The mixture A₂BC in a three-dimensional trap, with Gaussian forces

Two bosons A of mass 1, one particle B of mass 1 and one particle C of mass 6 move in ℝ³, each with p²/2m + ½mx² (ħ = ω = 1). A pair at distance r has V = 0 for AA, V = −3 exp(−r²) for AB, V = −exp(−r²) for AC and V = −2 exp(−r²) for BC. E is the ground-state energy.

Bounds, including those on the pairs' levels, are rounded outwards (lower ones down, upper ones up). The gap and percentages come from the printed numbers.

The total mass is 2 + 1 + 6 = 9. Post's identity makes H − 3/2 a sum of pair terms ½wp² + ½kr² + V, with k = mm′/9 and w = (m + m′)²/(9mm′). Bazley's projection certifies their levels.
pair | number | k | w | √(wk) | first order | level ≥
AA | 1 | 1/9 | 4/9 | 0.2222 | 0.3333 + 0 | 0.3333
AB | 2 | 1/9 | 4/9 | 0.2222 | 0.3333 − 0.5774 | −0.9591
AC | 2 | 2/3 | 49/54 | 0.7778 | 1.1667 − 0.3136 | 0.8190
BC | 1 | 2/3 | 49/54 | 0.7778 | 1.1667 − 0.6271 | 0.4054
So E ≥ 1.5 + 0.3333 − 2 × 0.9591 + 2 × 0.8190 + 0.4054 = 1.9585.

The internal kinetic energy of A₂ can be reshared, since any normalized mix of pᵢ − P/N, pⱼ − P′/N′ and two species' relative momentum is conjugate to r, with P and P′ their total momenta. A share s from N bosons of total mass M gives like pairs w = 4s/M, and n unlike pairs √w = Σ√(s(N − 1)²/Mn) + √((M + M′)²/9MM′n). A gives 0.073 (was 2/9) to AA, 0.557 (was 1/9) to AB and 0.37 (was 2/3) to AC (0.34 s to optimize).
pair | w, rounded down | √(wk) | first order | level ≥
AA | 0.073 × 2 ≥ 0.14600 | 0.127366 | 0.1910 + 0 | 0.1910
AB | [√(0.557 × 1/4) + √(1/4)]² ≥ 0.76241 | 0.29105 | 0.4366 − 0.4357 | −0.5122
AC | [√(0.37 × 1/4) + √(8/27)]² ≥ 0.71989 | 0.6928 | 1.0392 − 0.3434 | 0.6562
BC | 49/54 ≥ 0.90740 | 0.7778 | 1.1667 − 0.6271 | 0.4054
Now E ≥ 1.5 + 0.1910 − 2 × 0.5122 + 2 × 0.6562 + 0.4054 = 2.3844.

From above take exp(−½Σar²), with a = 0.14 for AA, 0.42 for AB, 0.9 for AC and 1.1 for BC. A pair has ⟨r²⟩ = (3/2)R and ⟨exp(−r²)⟩ = (1 + R)^(−3/2), where R is its resistance in a network of conductances a. Modes within A have stiffness 2 × 0.14 + 1 × 0.42 + 1 × 0.9 = 1.6. Energies are rounded up.
pair | R | (3/4)a(1/m + 1/m′) | (3/4)kR | ⟨V⟩ | all such pairs
AA | 2/1.6 ≈ 1.250 | 0.2100 | 0.1042 | 0 | 0.3142
AB | (1/2)/1.6 + 1/1.5228 ≈ 0.9692 | 0.6300 | 0.0808 | −1.0856 | −0.7496
AC | (1/2)/1.6 + 1/2.2763 ≈ 0.75181 | 0.7875 | 0.3760 | −0.4312 | 1.4646
BC | 1/1.67273 ≈ 0.59783 | 0.9625 | 0.2990 | −0.9902 | 0.2713
With the centre of mass, E ≤ 2.8005.

So 2.3844 ≤ E ≤ 2.8005. The gap 0.4161 is 10% of the trial state's Σ|⟨V⟩| = 4.02, and resharing closed 51% of Post's. Gaussians of the unrounded widths overshoot the reshared levels by totals of 0.0008 for AA, 0.1947 for AB, 0.0135 for AC and 0.0418 for BC, leaving 0.1653 for the trial state's extra kinetic energy and rounding. Without the trap this state has internal energy −0.016 or less, so some of the atoms bind by themselves.

Changing only AB gives:
V for AB | A's share to AB | Post | reshared | upper
3 exp(−r²) | 0.056 | 5.008 | 5.023 | 5.782
−1.5 exp(−r²) | 0.33 | 3.561 | 3.666 | 3.796
−6 exp(−r²) | 0.775 | −2.024 | −0.855 | 0.273